Cutting a C₁₃H₁₃ cation with one hexagon into fragments: lower bounds in the Hubbard model

The neutral parent is C₁₃H₁₃, with the SMILES [CH2]C=CC=CC=Cc1ccccc1. Its 13 carbons, numbered in that order, have one π orbital each, and the 13 bonds are 1–2–…–13 and 8–13. The Hamiltonian is H = −t Σ hᵢⱼ + U Σ nᵢ↑nᵢ↓, where hᵢⱼ = Σσ (c†ᵢσ cⱼσ + h.c.) hops along a bond. Here t = 1 and U = 6, so energies are in units of t.

We bound E₀, the lowest energy of this finite lattice model with 12 π electrons, using interacting pieces of at most six atoms.

Bounds are rounded outwards (lower ones down, upper ones up, after a tiny safety margin that can shift even round values). Gaps and percentages come from the printed numbers.

From above, the best determinant found, which breaks spin symmetry with |n↑ − n↓| up to 0.94, gives −5.163 and a matrix-product state of bond dimension 200 gives E₀ ≤ −7.044, with a hopping energy of −11.1. For a lower bound, put xᵢ = nᵢ − 1 and qᵢ = xᵢ²/2. Since Σxᵢ = −1, the on-site terms equal 6Σqᵢ − 3, and any multiple μ(Σxᵢ + 1) can be subtracted. If H is cut into pieces, E₀ is at least the sum of their lowest eigenvalues, each taken over all electron numbers N and spins S (Anderson's bound).

Start with the bonds. Each term is shared equally among those of the 13 pieces that contain it. Here μ = −3. Like pieces share a row.

piece | how many | N, S | energy ≥
−h₁₂ + 6q₁ + 3q₂ + 3x₁ + (3/2)x₂ | 1 | 1, 1/2 | −1.0001
−h₂₃ + 3(q₂ + q₃) + (3/2)(x₂ + x₃) | 9 | 1, 1/2 or 2, 0 | −1.0001
−h₇₈ + 3q₇ + 2q₈ + (3/2)x₇ + x₈ | 3 | 2, 0 | −1.1249

So E₀ ≥ −1.0001 − 9×1.0001 − 3×1.1249 = −13.3757.

The next table tunes the shares, then adds a free-electron piece that spans the whole graph (its minimum is −Σ|one-electron levels|), and then lets overlapping pieces trade terms Sᵢ·Sⱼ, xᵢxⱼ and longer hops that cancel in the sum. Each entry has its own tuned μ. A piece that lies inside a larger one is dropped. A linking piece is a bond that those rings miss, with its neighbours if that makes at most six.

pieces | how many | atoms in each | equal | tuned | free piece | trades | gap/hopping energy | seconds
bonds | 13 | 2 | −13.38 | −13.28 | −12.26 | −12.26 | 47% | 1.4
stars (an atom and its neighbours) | 12 | 3–4 | −9.21 | −8.52 | −8.52 | −8.51 | 13% | 2.9
connected triples | 14 | 3 | −9.47 | −8.97 | −8.97 | −8.93 | 17% | 3.2
hexagons with linking pieces | 7 | 4–6 | −8.40 | −7.62 | −7.62 | −7.57 | 4.7% | 12
connected sets of four | 16 | 4 | −9.15 | −8.08 | −8.08 | −8.03 | 8.9% | 9.0
bonds with all their neighbours | 12 | 4–5 | −8.95 | −8.00 | −8.00 | −7.92 | 7.9% | 7.6

For the hexagons with linking pieces, the three steps remove 58%, 0% and 4% of the equal shares' gap.

Here is a whole certificate on the hexagons with linking pieces, with the shares from the column “tuned” rounded. Here μ = −1.8, which leaves a constant of −1.2. One piece is left with no terms. A piece's slack is its mean in the trial state less its bound.

piece | copies | N, S | energy ≥ | slack
−(h₁₂ + h₂₃) − 0.45h₃₄ + 6(q₁ + q₂) + 4.4q₃ + 1.3q₄ + 1.8(x₁ + x₂) + 1.25x₃ + 0.55x₄ | 1 | 4, 0 | −1.197 | 0.083
−0.55(h₃₄ + h₅₆) − 0.95h₄₅ + 1.6q₃ + 4.55q₄ + 4.5q₅ + 1.45q₆ + 0.55(x₃ + x₆) + 1.2x₄ + 1.3x₅ | 1 | 3, 1/2 | −1.107 | 0.162
−0.05(h₄₅ + h₆₇) − 0.1h₅₆ + 0.15(q₄ + q₇) + 0.55(q₅ + q₆) + 0.05(x₄ + x₇) + 0.15(x₅ + x₆) | 1 | 4, 0 | −0.094 | 0.019
−0.35(h₅₆ + h₇₈) − 0.65h₆₇ + 0.95q₅ + 3.2q₆ + 3.1q₇ + 0.75q₈ + 0.35x₅ + 0.8x₆ + 0.9x₇ + 0.3x₈ | 1 | 3, 1/2 | −0.733 | 0.124
−0.3(h₆₇ + h₈₉ + h₈,₁₃) − 0.65h₇₈ + 0.8q₆ + 2.75(q₇ + q₈) + 0.65(q₉ + q₁₃) + 0.3x₆ + 0.85x₇ + 0.75x₈ + 0.15(x₉ + x₁₃) | 1 | 4, 1 | −0.823 | 0.142
−0.7(h₈₉ + h₈,₁₃) − (h₉,₁₀ + h₁₀,₁₁ + h₁₁,₁₂ + h₁₂,₁₃) + 2.5q₈ + 5.35(q₉ + q₁₃) + 6(q₁₀ + q₁₁ + q₁₂) + 0.75x₈ + 1.65(x₉ + x₁₃) + 1.8(x₁₀ + x₁₁ + x₁₂) | 1 | 6, 0 | −2.505 | 0.085

So E₀ ≥ −1.2 − 1.197 − 1.107 − 0.094 − 0.733 − 0.823 − 2.505 = −7.659. The slacks add up to 0.615, which is this certificate's gap, and 26% of that lies in the piece on {3, 4, 5, 6}. The best entry in the table of all the cuts gives −7.57 ≤ E₀ ≤ −7.044.